A quantum dot of ten unit cubes in two layers

Layer 1:
A B · ·
C D · ·
E F G H

Layer 2:
· · · ·
· · · ·
I · · J

Layers are stacked along z, with x to the right and y up the page. Bound the lowest eigenvalue λ of the continuum −∇² in the union of A to J, with ψ = 0 on its surface. Then bound the probabilities of some well-occupied cubes.

Bounds, including those on probabilities, are rounded outwards (lower ones down, upper ones up). Gaps and the probabilities' ranges come from the printed bounds.

Enlarging the dot lowers λ, so the enclosing 4×3×2 box gives λ ≥ π²(1/16 + 1/9 + 1/4) ≥ 4.180. The ball of the same volume 10, with a radius just under 1.3366, lies lower too (Faber–Krahn), so λ ≥ π²/1.3366² ≥ 5.524. Along a wall-to-wall chord of length ℓ, the kinetic energy is at least π²/ℓ² per unit probability. Summed over the axis-parallel chords through a point, 1/ℓ² is 1/16 + 1/9 + 1/4 = 61/144 in E; 1/16 + 1/9 + 1 = 169/144 in F; 1/16 + 1/4 + 1 = 21/16 in H; 1/9 + 1/4 + 1 = 49/36 in A, B, C and D; 1/16 + 1 + 1 = 33/16 in G; 1/4 + 1 + 1 = 9/4 in I and J. So λ ≥ 61π²/144 ≥ 4.180.

A plane section, which costs at least its own lowest level (certified separately), can replace two of the chords. Each cube then pays for its section and for the chord normal to it.

normal | sections and their lower bounds | a cheapest cube | λ ≥
x | ACEI 9.35; BDF 10.96; HJ 12.33; G 19.73 | E: 9.35 + π²/16 | 9.96
y | EFGHIJ 9.15; AB, CD 12.33 | E: 9.15 + π²/9 | 10.24
z | ABCDEFGH 3.47; I, J 19.73 | E: 3.47 + π²/4 | 5.93

The inscribed 2×3×1 box ABCDEF gives λ ≤ 49π²/36 ≤ 13.44. A better trial state mixes the normalized ground states of three boxes, each extended by zero: u₁ on ABCDEF (2×3×1, level 13.44), u₂ on EFGH (4×1×1, level 20.36) and u₃ on EI (1×1×2, level 22.21). Where they overlap, (∫uᵢuⱼ, ∫∇uᵢ·∇uⱼ) is (0.214, 2.49) for u₁u₂; (0.129, 0.779) for u₁u₃; (0.144, 1.87) for u₂u₃. These are rounded to the safe side, and ψ = 20u₁ + u₂ + 2u₃ has ∫ψ² ≥ 424.456 and ∫|∇ψ|² ≤ 5654.6, so λ ≤ 13.33.

Hersch's method gives each shared face its own number p, and adds p∫ψ² over that face to the energy on one side and −p∫ψ² on the other, which changes nothing in total. Each cube then separates into intervals with these Robin coefficients at their ends (∞ at walls), and λ is at least the lowest cube's level. The table gives each interval's two coefficients and its ground state, with rounded constants and coordinates measured within the cube, and adds up the exact levels, each rounded down.

cube | x ends: ground state | y | z | level ≥
A | (∞, 0): sin(πx/2) | (−0.9, ∞): sin(0.542(1−y)) | (∞, ∞): sin(πz) | 2.46 + 0.29 + 9.86 = 12.61
B | (0, ∞): cos(πx/2) | (−0.9, ∞): sin(0.542(1−y)) | (∞, ∞): sin(πz) | 2.46 + 0.29 + 9.86 = 12.61
C | (∞, 0.1): sin(1.63x) | (−0.4, 0.9): sin(0.346(1−y) + 0.37) | (∞, ∞): sin(πz) | 2.66 + 0.11 + 9.86 = 12.63
D | (−0.1, ∞): sin(1.50(1−x)) | (−0.1, 0.9): cos(0.746y + 0.13) | (∞, ∞): sin(πz) | 2.26 + 0.55 + 9.86 = 12.67
E | (∞, 0.7): sin(1.92x) | (∞, 0.4): sin(1.79y) | (∞, 2.7): sin(2.41z) | 3.68 + 3.20 + 5.81 = 12.69
F | (−0.7, 2.6): sin(0.221(1−x) + 0.085) | (∞, 0.1): sin(1.63y) | (∞, ∞): sin(πz) | 0.04 + 2.66 + 9.86 = 12.56
G | (−2.6, 1.8): cosh(2.61(1−x) + 0.85) | (∞, ∞): sin(πy) | (∞, ∞): sin(πz) | −6.79 + 9.86 + 9.86 = 12.93
H | (−1.8, ∞): sinh(1.68(1−x)) | (∞, ∞): sin(πy) | (∞, 2.7): sin(2.41z) | −2.82 + 9.86 + 5.81 = 12.85
I | (∞, ∞): sin(πx) | (∞, ∞): sin(πy) | (−2.7, ∞): sinh(2.67(1−z)) | 9.86 + 9.86 − 7.16 = 12.56
J | (∞, ∞): sin(πx) | (∞, ∞): sin(πy) | (−2.7, ∞): sinh(2.67(1−z)) | 9.86 + 9.86 − 7.16 = 12.56

Hence λ ≥ 12.56, set by F, I and J, which beats the planes' 10.24. Subdividing tightens this. Each row below uses the optimal p on its grid for the lower bound, and Rayleigh–Ritz with piecewise triquadratic functions for the upper one. Graded parts grow as 1:3:5 from both ends.

parts per side | numbers p | functions | lower | upper | gap/upper | time
1 | 11 | 23 | 12.66 | 13.30 | 4.8% | 10 ms
2 equal | 164 | 375 | 12.79 | 13.16 | 2.8% | 40 ms
4 equal | 1616 | 3983 | 12.92 | 13.08 | 1.2% | 0.3 s
4 graded | 1616 | 3983 | 12.96 | 13.07 | 0.84% | 0.3 s
6 graded | 5796 | 14663 | 13.008 | 13.056 | 0.37% | 2.2 s

Add a potential ±v where the ground state has probability P. As a trial state it gives λ(±v) ≤ λ ± vP, so with λ ≤ 13.056, Hersch's lower bounds on λ(+v) and λ(−v) confine P.

place | v | λ(+v) ≥ | λ(−v) ≥ | proved range of P | best trial state
C | 2 | 13.444 | 12.361 | 19.4% to 34.8% | 27.4%
D | 2 | 13.416 | 12.385 | 18.0% to 33.6% | 26.3%
E | 2 | 13.278 | 12.476 | 11.1% to 29.0% | 18.0%